A lower bound worked in full for BrCF with C–F at 2.2 Å, (4e, 4o)

The model geometry is Cs, with these bond lengths in Å: C–F 1.28; C–Br 1.93. Angle: Br–C–F 107°. From there C–F is set to 2.2 Å, the pieces moving rigidly. H is the Coulomb Hamiltonian of 4 electrons in the 4 natural orbitals of a ¹A′ CASSCF/cc-pVDZ solution, with 23 inner orbitals (17 a′, 6 a″) kept full.

Orbitals (Cs labels; main atomic weights):
1 (a′): on C; C 2s 80%, C 2p 17%
2 (a′): σ(C–F); F 2p 60%, C 2p 38%
3 (a′): σ*(C–F); C 2p 57%, F 2p 38%
4 (a″): C 2pπ

With E_pq = Σ_σ a†_pσ a_qσ, and leaving out the constant energy of the nuclei and inner orbitals, H = Σ h_pq E_pq + ½ Σ (pq|rs)(E_pq E_rs − δ_qr E_ps). The integrals below, rounded to whole millihartrees (mEh), define this finite model, whose lower bounds say nothing about the continuum. Those not related to them by permutation symmetry are zero.
h₁₁ = −1977, h₂₂ = −1672, h₃₃ = −1573, h₄₄ = −1640, h₁₂ = −32, h₁₃ = 54, h₂₃ = 41
(11|11) = 606, (22|22) = 527, (33|33) = 523, (44|44) = 641, (11|22) = 374, (11|33) = 429, (11|44) = 587, (22|33) = 509, (22|44) = 356, (33|44) = 417
(12|12) = 56, (13|13) = 59, (14|14) = 119, (23|23) = 240, (24|24) = 14, (34|34) = 18
(11|12) = −40, (11|13) = −26, (11|23) = −132, (12|13) = −41, (12|22) = 40, (12|23) = 57, (12|33) = 31, (12|44) = −47, (13|22) = 3, (13|23) = 21, (13|33) = −15, (13|44) = −20, (14|24) = −20, (14|34) = −4, (22|23) = 131, (23|33) = 69, (23|44) = −144, (24|34) = −13

Enclose its lowest singlet energy E by a trial state and a certificate short enough to check.

Energy bounds are rounded outwards (lower ones down, upper ones up), and floors on eigenvalues and the certificate's constant are rounded down. Gaps come from the printed energies.

The determinant Φ with occupations |2200⟩ has E₀ = 2h₁₁ + 2h₂₂ + (11|11) + (22|22) + 4(11|22) − 2(12|12) = −4781. These orthogonal functions have its spin:
E₃₂²Φ/2, with coupling to Φ (23|23) = 240, lies −2h₂₂ + 2h₃₃ − (22|22) + (33|33) − 4(11|22) + 4(11|33) + 2(12|12) − 2(13|13) = 408 above it
E₄₁²Φ/2, with coupling to Φ (14|14) = 119, lies −2h₁₁ + 2h₄₄ − (11|11) + (44|44) − 4(11|22) + 4(22|44) + 2(12|12) − 2(24|24) = 721 above it
E₃₁²E₄₂²Φ/4, with coupling to Φ 0
E₄₁E₄₂Φ, with squared norm 2 and coupling to Φ 2(14|24) = −40
On Φ and these, H − E₀ has the lower triangle [0; 240, 408; 119, 0, 721; 0, 119, 240, 1151; −40, 0, 132, −42, 1352]. The coefficients 1, −0.46, −0.17, 0.08, 0.04 give E ≤ −4781 − 165.1111/1.2501 ≤ −4913.07. Full CI, which is numerically exact, gives E ≤ −4914.371, so the correlation energy E₀ − E is 133.371 mEh.

On 4 electrons, H is a sum over pairs of K = (h + h′)/3 + v, where h and h′ act on the pair's two electrons and v is their repulsion. A singlet has on average 3 singlet and 3 triplet pairs. Each costs at least K's lowest eigenvalue for its spin (the D condition). The normalized pair 11 has 2×(−1977)/3 + 606 = −712.0, and 12 has (−1977 − 1672)/3 + 374 ± 56. Here are K's blocks, as rounded lower triangles, each with a floor on its eigenvalues that was proved by exact elimination.
Singlet 11, 12, 13, 22, 23, 33, 44: [−712.0; −71.7, −786.3; −11.3, −159.3, −695.3; 56.0, 41.5, 80.6, −587.7; −58.0, 78.0, 41.3, 204.6, −332.7; 59.0, 29.7, 4.2, 240.0, 116.9, −525.7; 119.0, −28.3, −5.7, 14.0, −18.4, 18.0, −452.3] ≥ −952.2
Singlet 14, 24, 34: [−499.7; −77.7, −734.0; −6.0, −143.3, −636.0] ≥ −849.4
Triplet 12, 13, 23: [−898.3; −77.3, −813.3; 36.0, −0.7, −812.7] ≥ −951.0
Triplet 14, 24, 34: [−737.7; −37.7, −762.0; 2.0, −117.3, −672.0] ≥ −850.8
So E ≥ −3×952.2 − 3×951.0 = −5709.6, a gap of 596% of the correlation energy.

Holes give the Q condition. The full shell has the Fock elements F₁₁ = −1977 + 606 + 2×374 − 56 + 2×429 − 59 + 2×587 − 119 = 1175, F₂₂ = −1672 + 527 + 2×374 − 56 + 2×509 − 240 + 2×356 − 14 = 1023, F₃₃ = −1573 + 523 + 2×429 − 59 + 2×509 − 240 + 2×417 − 18 = 1343, F₄₄ = −1640 + 641 + 2×587 − 119 + 2×356 − 14 + 2×417 − 18 = 1570, F₁₂ = −65, F₁₃ = −74 and F₂₃ = −257, and the energy tr(h + F) = −1751. Its 4 holes have −F for h and the same repulsion, and form 3 singlet and 3 triplet pairs.
Singlet 11, 12, 13, 22, 23, 33, 44: [−177.3; −25.9, −302.7; −1.9, −87.3, −351.3; 56.0, 87.2, 80.6, −155.0; −58.0, 84.7, 73.7, 306.4, −39.7; 59.0, 29.7, 13.7, 240.0, 218.7, −372.3; 119.0, −28.3, −5.7, 14.0, −18.4, 18.0, −405.7] ≥ −546.8
Singlet 14, 24, 34: [−209.0; −45.3, −494.3; 0.7, −71.3, −536.0] ≥ −591.4
Triplet 12, 13, 23: [−414.7; −5.3, −469.3; 29.3, 31.7, −519.7] ≥ −541.6
Triplet 14, 24, 34: [−447.0; −5.3, −522.3; 8.7, −45.3, −572.0] ≥ −599.1
So E ≥ −1751 − 3×591.4 − 3×599.1 = −5322.5, a gap of 306%.

Subtracting squares first does better. Let γ_pq = ⟨E_pq⟩ and Γ_pq,rs = Σ_στ ⟨a†_pσ a†_qτ a_sτ a_rσ⟩ = Γ_qp,sr = Γ_rs,pq in a real state, so that ⟨H⟩ = Σ h_pq γ_pq + ½ Σ (pr|qs) Γ_pq,rs. ‖B‖² is ⟨B†B⟩ summed over any spin components, P†_pq = a†_p↑a†_q↓ + a†_q↑a†_p↓ (one term if p = q), T†_pq creates a normalized triplet pair, and σ_pq = a†_p σ a_q with Pauli's matrices.
s₁ = ‖P†₂₂ + 0.59P†₂₃ + 0.44P†₃₃ + 0.29P†₁₂‖² = 2.058 − 0.0841γ₁₁ − 1.4322γ₂₂ − 0.5417γ₃₃ − 0.58γ₁₂ − 0.3422γ₁₃ − 1.6992γ₂₃ + 0.0841Γ₁₂,₁₂ + 0.0841Γ₁₂,₂₁ + 0.5Γ₂₂,₂₂ + 0.3481Γ₂₃,₂₃ + 0.3481Γ₂₃,₃₂ + 0.0968Γ₃₃,₃₃ + 0.58Γ₁₂,₂₂ + 0.3422Γ₁₂,₂₃ + 0.3422Γ₁₂,₃₂ + 0.2552Γ₁₂,₃₃ + 1.18Γ₂₂,₂₃ + 0.44Γ₂₂,₃₃ + 0.5192Γ₂₃,₃₃
s₂ = ‖E₁₄ − 0.33E₃₄ + 0.22E₄₁‖² = 0.0484γ₁₁ + 1.1089γ₄₄ + 1.0484Γ₁₄,₄₁ + 0.1089Γ₃₄,₄₃ + 0.44Γ₁₁,₄₄ − 0.1452Γ₁₃,₄₄ − 0.66Γ₁₄,₄₃
s₃ = ‖E₁₃ − 0.78E₁₂ − 0.34E₂₃ − 0.16E₃₂‖² = 0.634γ₂₂ + 1.1156γ₃₃ − 1.56γ₂₃ + 0.6084Γ₁₂,₂₁ + Γ₁₃,₃₁ + 0.1412Γ₂₃,₃₂ + 0.2496Γ₁₂,₂₃ − 1.56Γ₁₂,₃₁ − 0.32Γ₁₂,₃₃ + 0.5304Γ₁₃,₂₂ − 0.68Γ₁₃,₃₂ + 0.1088Γ₂₂,₃₃
s₄ = ‖σ₁₁ − 0.29σ₁₂‖² = 3γ₁₁ + 0.2523γ₂₂ − 1.74γ₁₂ − 3Γ₁₁,₁₁ − 0.1682Γ₁₂,₁₂ − 0.0841Γ₁₂,₂₁ + 1.74Γ₁₁,₁₂
s₅ = ‖P†₁₁ + 0.25P†₄₄ − 0.24P†₂₃ − 0.19P†₁₂‖² = 1.2499 − 1.0361γ₁₁ − 0.0937γ₂₂ − 0.0576γ₃₃ − 0.0625γ₄₄ + 0.38γ₁₂ − 0.0912γ₁₃ + 0.5Γ₁₁,₁₁ + 0.0361Γ₁₂,₁₂ + 0.0361Γ₁₂,₂₁ + 0.0576Γ₂₃,₂₃ + 0.0576Γ₂₃,₃₂ + 0.03125Γ₄₄,₄₄ − 0.38Γ₁₁,₁₂ − 0.48Γ₁₁,₂₃ + 0.25Γ₁₁,₄₄ + 0.0912Γ₁₂,₂₃ + 0.0912Γ₁₂,₃₂ − 0.095Γ₁₂,₄₄ − 0.12Γ₂₃,₄₄
s₆ = ‖P†₂₂ + 0.98P†₂₃ + 0.45P†₃₃ + 0.41P†₁₃‖² = 3.4595 − 0.1681γ₁₁ − 1.9604γ₂₂ − 1.331γ₃₃ − 0.8036γ₁₂ − 0.369γ₁₃ − 2.842γ₂₃ + 0.1681Γ₁₃,₁₃ + 0.1681Γ₁₃,₃₁ + 0.5Γ₂₂,₂₂ + 0.9604Γ₂₃,₂₃ + 0.9604Γ₂₃,₃₂ + 0.10125Γ₃₃,₃₃ + 0.82Γ₁₃,₂₂ + 0.8036Γ₁₃,₂₃ + 0.8036Γ₁₃,₃₂ + 0.369Γ₁₃,₃₃ + 1.96Γ₂₂,₂₃ + 0.45Γ₂₂,₃₃ + 0.882Γ₂₃,₃₃
s₇ = ‖P†₁₁ + 0.73P†₂₂ + 0.52P†₃₃‖² = 1.8033 − γ₁₁ − 0.5329γ₂₂ − 0.2704γ₃₃ + 0.5Γ₁₁,₁₁ + 0.26645Γ₂₂,₂₂ + 0.1352Γ₃₃,₃₃ + 0.73Γ₁₁,₂₂ + 0.52Γ₁₁,₃₃ + 0.3796Γ₂₂,₃₃
s₈ = ‖σ₁₁ − 0.74σ₁₃‖² = 3γ₁₁ + 1.6428γ₃₃ − 4.44γ₁₃ − 3Γ₁₁,₁₁ − 1.0952Γ₁₃,₁₃ − 0.5476Γ₁₃,₃₁ + 4.44Γ₁₁,₁₃
s₉ = ‖T†₁₃ + 0.99T†₂₃‖² = 5.9403 − 1.5γ₁₁ − 1.47015γ₂₂ − 2.97015γ₃₃ − 2.97γ₁₂ + 0.5Γ₁₃,₁₃ − 0.5Γ₁₃,₃₁ + 0.49005Γ₂₃,₂₃ − 0.49005Γ₂₃,₃₂ + 0.99Γ₁₃,₂₃ − 0.99Γ₁₃,₃₂

In ⟨H⟩ − 215s₁ − 79s₂ − 53s₃ − 33.8s₄ − 238s₅ − 92s₆ − 56.9s₇ − 7.5s₈ − 11s₉, these coefficients change:
constant: −2.058×215 − 1.2499×238 − 3.4595×92 − 1.8033×56.9 − 5.9403×11 ≥ −1226.18
γ₁₁: −1977 + 0.0841×215 − 0.0484×79 − 3×33.8 + 1.0361×238 + 0.1681×92 + 56.9 − 3×7.5 + 1.5×11 ≈ −1751.19
γ₂₂: −1672 + 1.4322×215 − 0.634×53 − 0.2523×33.8 + 0.0937×238 + 1.9604×92 + 0.5329×56.9 + 1.47015×11 ≈ −1157.06
γ₃₃: −1573 + 0.5417×215 − 1.1156×53 + 0.0576×238 + 1.331×92 + 0.2704×56.9 − 1.6428×7.5 + 2.97015×11 ≈ −1343.76
γ₄₄: −1640 − 1.1089×79 + 0.0625×238 ≈ −1712.73
γ₁₂: −64 + 0.58×215 + 1.74×33.8 − 0.38×238 + 0.8036×92 + 2.97×11 ≈ 135.67
γ₁₃: 108 + 0.3422×215 + 0.0912×238 + 0.369×92 + 4.44×7.5 ≈ 270.53
γ₂₃: 82 + 1.6992×215 + 1.56×53 + 2.842×92 ≈ 791.47
Γ₁₁,₁₁: 303 + 3×33.8 − 0.5×238 − 0.5×56.9 + 3×7.5 = 279.45
Γ₁₂,₁₂: 374 − 0.0841×215 + 0.1682×33.8 − 0.0361×238 ≈ 353.01
Γ₁₂,₂₁: 56 − 0.0841×215 − 0.6084×53 + 0.0841×33.8 − 0.0361×238 ≈ −0.08
Γ₁₃,₁₃: 429 − 0.1681×92 + 1.0952×7.5 − 0.5×11 ≈ 416.25
Γ₁₃,₃₁: 59 − 53 − 0.1681×92 + 0.5476×7.5 + 0.5×11 ≈ 0.14
Γ₁₄,₄₁: 119 − 1.0484×79 ≈ 36.18
Γ₂₂,₂₂: 263.5 − 0.5×215 − 0.5×92 − 0.26645×56.9 ≈ 94.84
Γ₂₃,₂₃: 509 − 0.3481×215 − 0.0576×238 − 0.9604×92 − 0.49005×11 ≈ 326.7
Γ₂₃,₃₂: 240 − 0.3481×215 − 0.1412×53 − 0.0576×238 − 0.9604×92 + 0.49005×11 ≈ 61
Γ₃₃,₃₃: 261.5 − 0.0968×215 − 0.10125×92 − 0.1352×56.9 ≈ 223.68
Γ₃₄,₄₃: 18 − 0.1089×79 ≈ 9.4
Γ₄₄,₄₄: 320.5 − 0.03125×238 ≈ 313.06
Γ₁₁,₁₂: −80 − 1.74×33.8 + 0.38×238 ≈ −48.37
Γ₁₁,₁₃: −52 − 4.44×7.5 = −85.3
Γ₁₁,₂₂: 56 − 0.73×56.9 ≈ 14.46
Γ₁₁,₂₃: −82 + 0.48×238 = 32.24
Γ₁₁,₃₃: 59 − 0.52×56.9 ≈ 29.41
Γ₁₁,₄₄: 119 − 0.44×79 − 0.25×238 = 24.74
Γ₁₂,₂₂: 80 − 0.58×215 = −44.7
Γ₁₂,₂₃: 114 − 0.3422×215 − 0.2496×53 − 0.0912×238 ≈ 5.49
Γ₁₂,₃₁: −82 + 1.56×53 = 0.68
Γ₁₂,₃₂: 6 − 0.3422×215 − 0.0912×238 ≈ −89.28
Γ₁₂,₃₃: 42 − 0.2552×215 + 0.32×53 ≈ 4.09
Γ₁₂,₄₄: −40 + 0.095×238 = −17.39
Γ₁₃,₂₂: 114 − 0.5304×53 − 0.82×92 ≈ 10.45
Γ₁₃,₂₃: 62 − 0.8036×92 − 0.99×11 ≈ −22.82
Γ₁₃,₃₂: 42 + 0.68×53 − 0.8036×92 + 0.99×11 ≈ 15
Γ₁₃,₃₃: −30 − 0.369×92 ≈ −63.95
Γ₁₃,₄₄: −8 + 0.1452×79 ≈ 3.47
Γ₁₄,₄₃: −8 + 0.66×79 = 44.14
Γ₂₂,₂₃: 262 − 1.18×215 − 1.96×92 = −172.02
Γ₂₂,₃₃: 240 − 0.44×215 − 0.1088×53 − 0.45×92 − 0.3796×56.9 ≈ 76.63
Γ₂₃,₃₃: 138 − 0.5192×215 − 0.882×92 ≈ −54.77
Γ₂₃,₄₄: −26 + 0.12×238 = 2.56
Sharing each, unrounded, among its equal moments gives new integrals, and a new K.
Singlet 11, 12, 13, 22, 23, 33, 44: [−608.56; −2.23, −616.48; 3.45, 0.25, −615.26; 14.46, 0.37, 7.39, −581.69; 22.80, 3.19, 18.70, 64.92, −445.90; 29.41, 2.89, 18.55, 76.63, 147.82, −448.48; 24.74, −12.30, 2.45, 14.00, 1.81, 18.00, −515.69] ≥ −618.33
Singlet 14, 24, 34: [−531.46; −44.39, −586.59; 47.16, −25.09, −592.43] ≥ −618.19
Triplet 12, 13, 23: [−616.33; −0.43, −615.54; 2.30, 3.70, −567.90] ≥ −616.81
Triplet 14, 24, 34: [−603.81; −4.39, −614.59; 3.02, 0.91, −611.23] ≥ −616.84
So E ≥ −1226.18 − 3×618.33 − 3×616.84 = −4931.69, a gap of 13%, and with the short trial state −4931.69 ≤ E ≤ −4913.07.

What each square buys, with the weights optimized afresh each time:
square | E ≥ with those up to it | E ≥ with all but it
s₁ | −5195 | −5080.1
s₂ | −5174 | −5017.5
s₃ | −5148 | −5032.4
s₄ | −5123 | −5061.5
s₅ | −5084.1 | −5036.8
s₆ | −5008.4 | −5043.0
s₇ | −4975.6 | −4990.0
s₈ | −4953.6 | −4972.9
s₉ | −4929.9 | −4953.6

A semidefinite program over all squares of aa, a†a† and a†a (DQG) certifies −4915.894 (a gap of 1.1%, in 0.06 s). Adding T1 and T2′, the sums of two squares of cubic operators whose three-electron terms cancel, gives −4914.372 (within 0.002 mEh).